Bazley's bounds for two charged anyons with statistics parameter 2/5 in a trap

Two anyons in a plane gain the phase exp(iπα), α = 2/5, on exchange, and their wavefunction vanishes at contact. They have H = ½(p₁² + p₂² + r₁² + r₂²) + V in oscillator units, with V = 10/r at distance r. E is the lowest level with relative angular momentum −2 + α and an unexcited centre of mass.

Bounds are rounded outwards (lower ones down, upper ones up). Gaps and other percentages come from the printed numbers.

Write the state as f(r) times the free r^(8/5) exp(−r²/4). On f, H = 18/5 + K + V, and means ⟨…⟩ have the weight r^(21/5) exp(−r²/2). Here Krᵏ = k rᵏ − k(k + 16/5) rᵏ⁻², so Kr² = −52/5 + 2r². ⟨Krᵏ⟩ = 0 and ⟨r⟩ = μ = √2 Γ(31/10)/Γ(13/5) ≈ 2.173930 give ⟨r⁻¹⟩ = (5/21)μ, ⟨r²⟩ = 26/5, ⟨r³⟩ = (31/5)μ, ⟨r⁴⟩ = 936/25 and ⟨r⁵⟩ = (1271/25)μ.

K has eigenfunctions f₀ = 1 and f₁ = 1 − (5/26)r², at 0 and 2, and ⟨f₁²⟩ = ⟨1 − (5/13)r² + (25/676)r⁴⟩ = 1 − 2 + 18/13 = 5/13. If P projects on the first n, Schwarz's inequality gives Bazley's V ≥ P(PV⁻¹P)⁻¹P. K plus this smaller operator is an n × n matrix with all other levels untouched, so its levels are lower bounds. V⁻¹ = r/10 needs
⟨f₀|r|f₀⟩ = ⟨r⟩ = μ
⟨f₀|r|f₁⟩ = ⟨r − (5/26)r³⟩ = μ − (31/26)μ = −(5/26)μ
⟨f₁|r|f₁⟩ = ⟨r − (5/13)r³ + (25/676)r⁵⟩ = μ − (31/13)μ + (1271/676)μ = (335/676)μ.
Normalized, V⁻¹ ≈ [[0.2174, −0.06741], [−0.06741, 0.2801]], which is inverted before rounding.
n = 1 gives the level 10/(μ) ≈ 4.600, but f₁ stays at 2, so only E − 18/5 ≥ 2.
For n = 2, inverting and adding K gives [[4.971, 1.196], [1.196, 5.858]], with lowest eigenvalue 5.4145 − √(0.4435² + 1.196²) ≈ 4.139, but f₂ stays at 4, so only E − 18/5 ≥ 4.

From above, ⟨1/r − (5/26)r⟩ = (5/21)μ − (5/26)μ = (25/546)μ and ⟨1/r − (5/13)r + (25/676)r³⟩ = (5/21)μ − (5/13)μ + (155/676)μ = (1175/14196)μ give the Ritz matrix [[5.176, 1.605], [1.605, 6.678]], with lowest eigenvalue 5.927 − √(0.751² + 1.605²) ≈ 4.155. Here are the bounds on E − 18/5, with gaps relative to V's shift of this level, about 4.14.
n | lower | upper | gap
1 | 2.000 | 5.177 | 77%
2 | 4.000 | 4.156 | 3.8%
4 | 4.137867 | 4.137898 | 0.00075%
8 | 4.137871 | 4.137890 | 0.00046%
16 | 4.1378779 | 4.1378835 | 0.00014%
32 | 4.1378806 | 4.1378821 | 3.6×10⁻⁵%
The last step divides the gap by 0.00014/(3.6×10⁻⁵) ≈ 3.9 ≈ 2^2.0, and 76% of the rest is the lower bound's, measured from the middle of the final enclosure. Even functions miss the cusp f′(0)/f(0) = 50/21. Inner projections and Rayleigh–Ritz on 6 powers of r, odd ones included (20 ms), give 4.13788173657 ≤ E − 18/5 ≤ 4.13788173661. Altogether 7.73788173657 ≤ E ≤ 7.73788173661.